BC₃²²⁺ as a triangle with a tail: a two-sided bound from Temple's inequality, with the next level bounded by Sturmians

An electron moves around these fixed nuclei, with positions (x, y, z) in bohr:
  1: charge 5 at (0.063, 0, 0)
  2: charge 6 at (−0.214, 0.16, 0)
  3: charge 6 at (−0.214, −0.16, 0)
  4: charge 6 at (0.39, 0, 0)
E is the ground-state energy. In atomic units, without the constant repulsion between the nuclei, H = −∇²/2 + V, where V is the sum over the nuclei of −(charge)/(distance from the nucleus). Write Δ for ∇².
A variational calculation with many Gaussians gives E ≈ −70.99 (computed). It guides the search, but the proof does not rely on it. The task is to bound E from both sides, without a basis set. Proved bounds are rounded outwards at each step, and the window comes from the printed bounds.

Let E₁ be the next level among states that are even in y and z, as the lowest one is. On these states (H − E)(H − E₁) ≥ 0, as no level lies between. For a trial state with mean ⟨H⟩ < E₁ and variance σ² = ⟨H²⟩ − ⟨H⟩², that gives
  ⟨H⟩ − σ²/(E₁ − ⟨H⟩) ≤ E ≤ ⟨H⟩ (Temple's inequality).
E₁ may be replaced by a proved lower bound that is still above ⟨H⟩, but not by a variational estimate, which is too high. So first bound E₁ from below.

Let T = (k² − ∇²)/2. By the Birman–Schwinger principle, H has as many levels below −k²/2 as −kT⁻¹V has eigenvalues above k. For one nucleus of charge Z, that operator's eigenvalues are Z/n, and its eigenfunctions are the Sturmians of shell n, which are hydrogen-like orbitals that all have the exponent k. Keep the shells n ≤ N on each nucleus, and raise its other eigenvalues to Z/(N + 1). In the inner product ⟨f|T|g⟩, that gives
  −kT⁻¹V ≤ C + F,
where the number C is the sum of Z/(N + 1) over the nuclei, and F is the sum of Z(1/n − 1/(N + 1)) times the projection on each shell that is kept. F has finite rank, so its eigenvalues are those of a small matrix of the Sturmians' overlaps. These are polynomials times exponentials, such as (1 + kR) exp(−kR) for two 1s Sturmians a distance R apart. If C plus F's second largest eigenvalue on these states is at most k, then E₁ ≥ −k²/2. Each step tries one more shell on each group of nuclei, up to N = 3, and keeps the best if it gains enough. Here are the smallest such k, rounded up, as shells are added, where N is listed for the groups of nuclei {1}, {2, 3} and {4}:
  N | size of the matrix | C | k | F's two largest eigenvalues | −k²/2, rounded down
  1, 1, 1 | 3 | 11.500 | 14.6 | 3.226, 3.019 | −106.58
  2, 1, 1 | 5 | 10.667 | 13.9 | 3.628, 3.155 | −96.61
  1, 2, 1 | 6 | 9.500 | 12.7 | 4.592, 3.098 | −80.65 (kept)
  1, 1, 2 | 5 | 10.500 | 13.8 | 4.027, 3.282 | −95.22
  2, 2, 1 | 8 | 8.667 | 12.2 | 5.020, 3.498 | −74.42
  1, 3, 1 | 12 | 8.500 | 12 | 5.561, 3.410 | −72.00 (kept)
  1, 2, 2 | 8 | 8.500 | 12.6 | 4.633, 4.033 | −79.38
  2, 3, 1 | 14 | 7.667 | 11.7 | 6.039, 3.953 | −68.45 (kept)
  1, 3, 2 | 14 | 7.500 | 11.7 | 5.673, 4.153 | −68.45
  3, 3, 1 | 18 | 7.250 | 11.6 | 6.422, 4.282 | −67.28
  2, 3, 2 | 16 | 6.667 | 11.2 | 6.289, 4.516 | −62.72 (kept)
  3, 3, 2 | 20 | 6.250 | 11.1 | 6.694, 4.818 | −61.61 (kept)
  2, 3, 3 | 20 | 6.167 | 11.1 | 6.487, 4.905 | −61.61
  3, 3, 3 | 24 | 5.750 | 11 | 6.908, 5.189 | −60.50 (kept)
At k = 11, the condition was verified in interval arithmetic, which proves E₁ ≥ −60.5.

Terms that are alike share a coefficient, and are written as sums:
  Σ is over all the nuclei
  Σ_A is over nucleus 1
  Σ_K is over the pairs (1, 2) and (1, 3), 0.32 apart
  Σ_L is over the pair (2, 3), 0.32 apart
  Σ_M is over the pair (1, 4), 0.33 apart
  Σ_T is over the triple (1, 2, 3)
Inside a sum, a, b and d are the electron's distances from the first, second and third nucleus. So |∇a| = 1 and Δa = 2/a, and c = ∇a·∇b is the cosine of the angle between the directions to the two nuclei. Also r² = x² + y² + z².

Now take ψ = P, with P a combination of Slater-like functions, so that Hψ = VP − ΔP/2. The variance is the mean square of Hψ/ψ − ⟨H⟩, the deviation of the local energy. The tables of regions show where that is large, but do not steer the search. Each round scans a fixed list of functions, with exponents and constants sized from the variational calculation, skipping any that are nearly combinations of those in use. Of the candidates that do not raise ⟨H⟩ too far, it keeps the one that gives the least σ². The others shown are sampled afterwards, favouring a low σ² or ⟨H⟩ but leaving out near-ties with the one kept. These rounds are only computed, and the last state is then treated rigorously.

Using the computed E, draw an exponent at random near 0.9√(−2E), and round it. Start with equal orbitals on all the nuclei, P = Σ(exp(−11a)).
Then ⟨H⟩ ≈ −62.95 and σ² ≈ 2100. Temple's correction is about 2100/2.5 ≈ 840.

Round 1. The variance comes from these regions:
  region | probability | share of σ² | mean deviation there
  within 0.1 of nucleus 1 | 9% | 25% | 32
  within 0.1 of nucleus 2 or 3 | 16% | 37% | 32
  within 0.1 of nucleus 4 | 7% | 24% | 50
  in between | 65% | 14% | −17
  over 0.3 from every nucleus | 3% | under 0.5% | −17
Some of the candidates have these Laplacians:
  f = Σ_M((a − b)² exp(−5.5a − 5.5b)), Δf = Σ_M((4(a − b)/a − 11(a − b)²/a − 4(a − b)/b − 11(a − b)²/b + 4(1 − c) + 60.5(1 + c)(a − b)²) exp(−5.5a − 5.5b)).
  f = Σ_K(exp(−11b)/(0.2 + a)), Δf = Σ_K((−22/(b(0.2 + a)) + 121/(0.2 + a) − 2/(a(0.2 + a)²) + 22c/(0.2 + a)² + 2/(0.2 + a)³) exp(−11b)).
  f = Σ_K(exp(−11b)/(0.5 + a)), Δf = Σ_K((−22/(b(0.5 + a)) + 121/(0.5 + a) − 2/(a(0.5 + a)²) + 22c/(0.5 + a)² + 2/(0.5 + a)³) exp(−11b)).
  f = Σ_K((a + b) exp(−5.5a − 5.5b)), Δf = Σ_K((2/a − 11(a + b)/a + 2/b − 11(a + b)/b − 22(1 + c) + 60.5(1 + c)(a + b)) exp(−5.5a − 5.5b)).
With the coefficients that minimize σ² for each of the 90 candidates, the results include:
  function | its coefficient | ⟨H⟩ | σ²
  Σ_M((a − b)² exp(−5.5a − 5.5b)) | −28 | −63.95 | 1620
  Σ_K(exp(−11b)/(0.2 + a)) | 0.31 | −63.76 | 2030
  Σ_K(exp(−11b)/(0.5 + a)) | 0.47 | −63.56 | 2040
  Σ_K((a + b) exp(−5.5a − 5.5b)) | 16 | −70.30 | 64.8
Keep Σ_K((a + b) exp(−5.5a − 5.5b)). Rounded, P = Σ(exp(−11a)) + 16 Σ_K((a + b) exp(−5.5a − 5.5b)).
Then ⟨H⟩ ≈ −70.3 and σ² ≈ 65. Temple's correction is about 65/9.8 ≈ 6.6.

Round 2. The variance comes from these regions:
  region | probability | share of σ² | mean deviation there
  within 0.1 of nucleus 1 | 7% | 2% | −1.3
  within 0.1 of nucleus 2 or 3 | 9% | 21% | −10
  within 0.1 of nucleus 4 | 1% | 29% | 22
  in between | 74% | 40% | within ±0.5
  over 0.3 from every nucleus | 9% | 8% | 7
Some of the candidates have these Laplacians:
  f = exp(−20√(0.03 + r²)), Δf = (400r²/(0.03 + r²) + 20r²/((0.03 + r²)√(0.03 + r²)) − 60/√(0.03 + r²)) exp(−20√(0.03 + r²)).
  f = Σ_M(exp(−11b)/(0.5 + a)), Δf = Σ_M((−22/(b(0.5 + a)) + 121/(0.5 + a) − 2/(a(0.5 + a)²) + 22c/(0.5 + a)² + 2/(0.5 + a)³) exp(−11b)).
  f = Σ_L(exp(−2.2a − 8.8b) + exp(−8.8a − 2.2b)), Δf = Σ_L((−4.4/a − 17.6/b + 4.84(17 + 8c)) exp(−2.2a − 8.8b) + (−17.6/a − 4.4/b + 4.84(17 + 8c)) exp(−8.8a − 2.2b)).
  f = Σ_L(exp(−5.5a − 5.5b)/(a + b)), Δf = Σ_L((−11/(a(a + b)) − 11/(b(a + b)) + 60.5(1 + c)/(a + b) − 2/(a(a + b)²) − 2/(b(a + b)²) + 22(1 + c)/(a + b)² + 4(1 + c)/(a + b)³) exp(−5.5a − 5.5b)).
  f = Σ_K(exp(−5.5a − 11b)), Δf = Σ_K((−11/a − 22/b + 151.25 + 121c) exp(−5.5a − 11b)).
With the coefficients that minimize σ² for each of the 89 candidates, the results include:
  function | its coefficient | ⟨H⟩ | σ²
  exp(−20√(0.03 + r²)) | 6.0 | −70.35 | 61.8
  Σ_M(exp(−11b)/(0.5 + a)) | −0.51 | −70.33 | 49.0
  Σ_L(exp(−2.2a − 8.8b) + exp(−8.8a − 2.2b)) | 3.5 | −70.51 | 33.6
  Σ_L(exp(−5.5a − 5.5b)/(a + b)) | 1.1 | −70.62 | 42.1
  Σ_K(exp(−5.5a − 11b)) | 5.8 | −70.55 | 34.8
Keep Σ_L(exp(−2.2a − 8.8b) + exp(−8.8a − 2.2b)). Rounded, P = Σ(exp(−11a)) + 23 Σ_K((a + b) exp(−5.5a − 5.5b)) + 3 Σ_L(exp(−2.2a − 8.8b) + exp(−8.8a − 2.2b)).
Then ⟨H⟩ ≈ −70.5 and σ² ≈ 34. Temple's correction is about 34/10 ≈ 3.4.

Round 3. The variance comes from these regions:
  region | probability | share of σ² | mean deviation there
  within 0.1 of nucleus 1 | 5% | 21% | −9
  within 0.1 of nucleus 2 or 3 | 12% | 8% | −2.2
  within 0.1 of nucleus 4 | under 0.5% | 14% | 10
  in between | 75% | 46% | 0.3
  over 0.3 from every nucleus | 8% | 11% | 6
Some of the candidates have these Laplacians:
  f = Σ_M((a² − b²) exp(−20a)), Δf = Σ_M((−120a + 40b²/a + 400a² − 400b² + 80bc) exp(−20a)).
  f = Σ_K(ab exp(−5.5a − 5.5b)), Δf = Σ_K((2a/b + 2b/a − 11a(2 + c) − 11b(2 + c) + 2c + 60.5ab(1 + c)) exp(−5.5a − 5.5b)).
  f = x² exp(−11√(0.03 + r²))/(0.03 + r²), Δf = (2/(0.03 + r²) − 77x²/((0.03 + r²)√(0.03 + r²)) − 14x²/(0.03 + r²)² + 121r²x²/(0.03 + r²)² + 55r²x²/((0.03 + r²)²√(0.03 + r²)) + 8r²x²/(0.03 + r²)³) exp(−11√(0.03 + r²)).
  f = Σ_K(b² exp(−11a)), Δf = Σ_K((6 − 22b²/a + 121b² − 44bc) exp(−11a)).
  f = Σ_K(exp(−5.5a − 5.5b)), Δf = Σ_K((−11/a − 11/b + 60.5(1 + c)) exp(−5.5a − 5.5b)).
With the coefficients that minimize σ² for each of the 88 candidates, the results include:
  function | its coefficient | ⟨H⟩ | σ²
  Σ_M((a² − b²) exp(−20a)) | −6.2 | −70.44 | 26.9
  Σ_L(exp(−11b)/(0.5 + a) + exp(−11a)/(0.5 + b)) | −0.62 | −70.48 | 31.9
  Σ_K(ab exp(−5.5a − 5.5b)) | −170 | −70.69 | 15.5
  x² exp(−11√(0.03 + r²))/(0.03 + r²) | 3.3 | −70.57 | 31.6
  Σ_T(abd exp(−3.7a − 3.7b − 3.7d)) | −230 | −70.71 | 25.1
  Σ_K(b² exp(−11a)) | 3.2 | −70.55 | 29.4
  Σ_K(exp(−5.5a − 5.5b)) | 8.1 | −70.71 | 12.6
Keep Σ_K(exp(−5.5a − 5.5b)). Rounded, P = Σ(exp(−11a)) + 23 Σ_K((a + b) exp(−5.5a − 5.5b)) + 6 Σ_L(exp(−2.2a − 8.8b) + exp(−8.8a − 2.2b)) + 8 Σ_K(exp(−5.5a − 5.5b)).
Then ⟨H⟩ ≈ −70.7 and σ² ≈ 13. Temple's correction is about 13/10 ≈ 1.3.

Round 4. The variance comes from these regions:
  region | probability | share of σ² | mean deviation there
  within 0.1 of nucleus 1 | 6% | 16% | −4
  within 0.1 of nucleus 2 or 3 | 13% | 11% | 0.8
  within 0.1 of nucleus 4 | under 0.5% | 10% | −3
  in between | 75% | 58% | −0.1
  over 0.3 from every nucleus | 6% | 5% | 2.8
Some of the candidates have these Laplacians:
  f = Σ_M(exp(−11a − 5.5b)), Δf = Σ_M((−22/a − 11/b + 151.25 + 121c) exp(−11a − 5.5b)).
  f = Σ_K((a − b)² exp(−5.5a − 5.5b)), Δf = Σ_K((4(a − b)/a − 11(a − b)²/a − 4(a − b)/b − 11(a − b)²/b + 4(1 − c) + 60.5(1 + c)(a − b)²) exp(−5.5a − 5.5b)).
  f = Σ_M(exp(−5.5a − 5.5b)), Δf = Σ_M((−11/a − 11/b + 60.5(1 + c)) exp(−5.5a − 5.5b)).
  f = Σ_A(exp(−30a)), Δf = Σ_A((900 − 60/a) exp(−30a)).
  f = Σ_L((a + b)² exp(−5.5a − 5.5b)), Δf = Σ_L((4(a + b)/a − 11(a + b)²/a + 4(a + b)/b − 11(a + b)²/b + 4(1 + c) − 44(1 + c)(a + b) + 60.5(1 + c)(a + b)²) exp(−5.5a − 5.5b)).
With the coefficients that minimize σ² for each of the 87 candidates, the results include:
  function | its coefficient | ⟨H⟩ | σ²
  Σ_M(exp(−11a − 5.5b)) | 9.6 | −70.765 | 7.04
  Σ_K((a − b)² exp(−5.5a − 5.5b)) | 32 | −70.699 | 10.2
  Σ_M(exp(−5.5a − 5.5b)) | 10 | −70.968 | 2.83
  Σ_A(exp(−30a)) | 0.18 | −70.681 | 11.9
  Σ_M((a − b)² exp(−5.5a − 5.5b)) | −17 | −70.765 | 11.8
  Σ_L((a + b)² exp(−5.5a − 5.5b)) | −4.7 | −70.734 | 12.4
Keep Σ_M(exp(−5.5a − 5.5b)). Rounded, P = Σ(exp(−11a)) + 26 Σ_K((a + b) exp(−5.5a − 5.5b)) + 7 Σ_L(exp(−2.2a − 8.8b) + exp(−8.8a − 2.2b)) + 12 Σ_K(exp(−5.5a − 5.5b)) + 10 Σ_M(exp(−5.5a − 5.5b)).
Then ⟨H⟩ ≈ −70.97 and σ² ≈ 2.9. Temple's correction is about 2.9/10 ≈ 0.29.

Round 5. The variance comes from these regions:
  region | probability | share of σ² | mean deviation there
  within 0.1 of nucleus 1 | 7% | 11% | −1.0
  within 0.1 of nucleus 2 or 3 | 11% | 14% | −0.8
  within 0.1 of nucleus 4 | 1% | 13% | 5
  in between | 75% | 50% | within ±0.05
  over 0.3 from every nucleus | 6% | 12% | 1.9
Some of the candidates have these Laplacians:
  f = Σ_K(b exp(−11a)), Δf = Σ_K((2/b − 22b/a + 121b − 22c) exp(−11a)).
  f = Σ_K(exp(−15a − 15b)), Δf = Σ_K((−30/a − 30/b + 450 + 450c) exp(−15a − 15b)).
With the coefficients that minimize σ² for each of the 86 candidates, the results include:
  function | its coefficient | ⟨H⟩ | σ²
  Σ_K(ab exp(−5.5a − 5.5b)) | −68 | −70.973 | 1.76
  Σ_K(b exp(−11a)) | 1.3 | −70.970 | 1.98
  Σ_K(exp(−5.5a − 11b)) | −3.7 | −70.974 | 2.22
  Σ_K(exp(−15a − 15b)) | −8.1 | −70.971 | 2.73
  Σ_L(exp(−5.5a − 5.5b)/(a + b)) | no gain (meaning under about 1%)
Keep Σ_K(ab exp(−5.5a − 5.5b)). Rounded, P = Σ(exp(−11a)) + 50 Σ_K((a + b) exp(−5.5a − 5.5b)) + 9.7 Σ_L(exp(−2.2a − 8.8b) + exp(−8.8a − 2.2b)) + 13 Σ_K(exp(−5.5a − 5.5b)) + 12 Σ_M(exp(−5.5a − 5.5b)) − 70 Σ_K(ab exp(−5.5a − 5.5b)).
Then ⟨H⟩ ≈ −70.97 and σ² ≈ 1.8. Temple's correction is about 1.8/10 ≈ 0.18.
One more round still finds a gain, but only five rounds were planned, so stop here.

For the last state kept, integration with interval arithmetic on boxes, with separate bounds at the nuclei and far away, gives −70.985 ≤ ⟨H⟩ ≤ −70.956 and σ² ≤ 1.84. Temple's correction is at most 1.84/10.4 ≤ 0.177, which proves −71.162 ≤ E ≤ −70.956, a window of 0.21.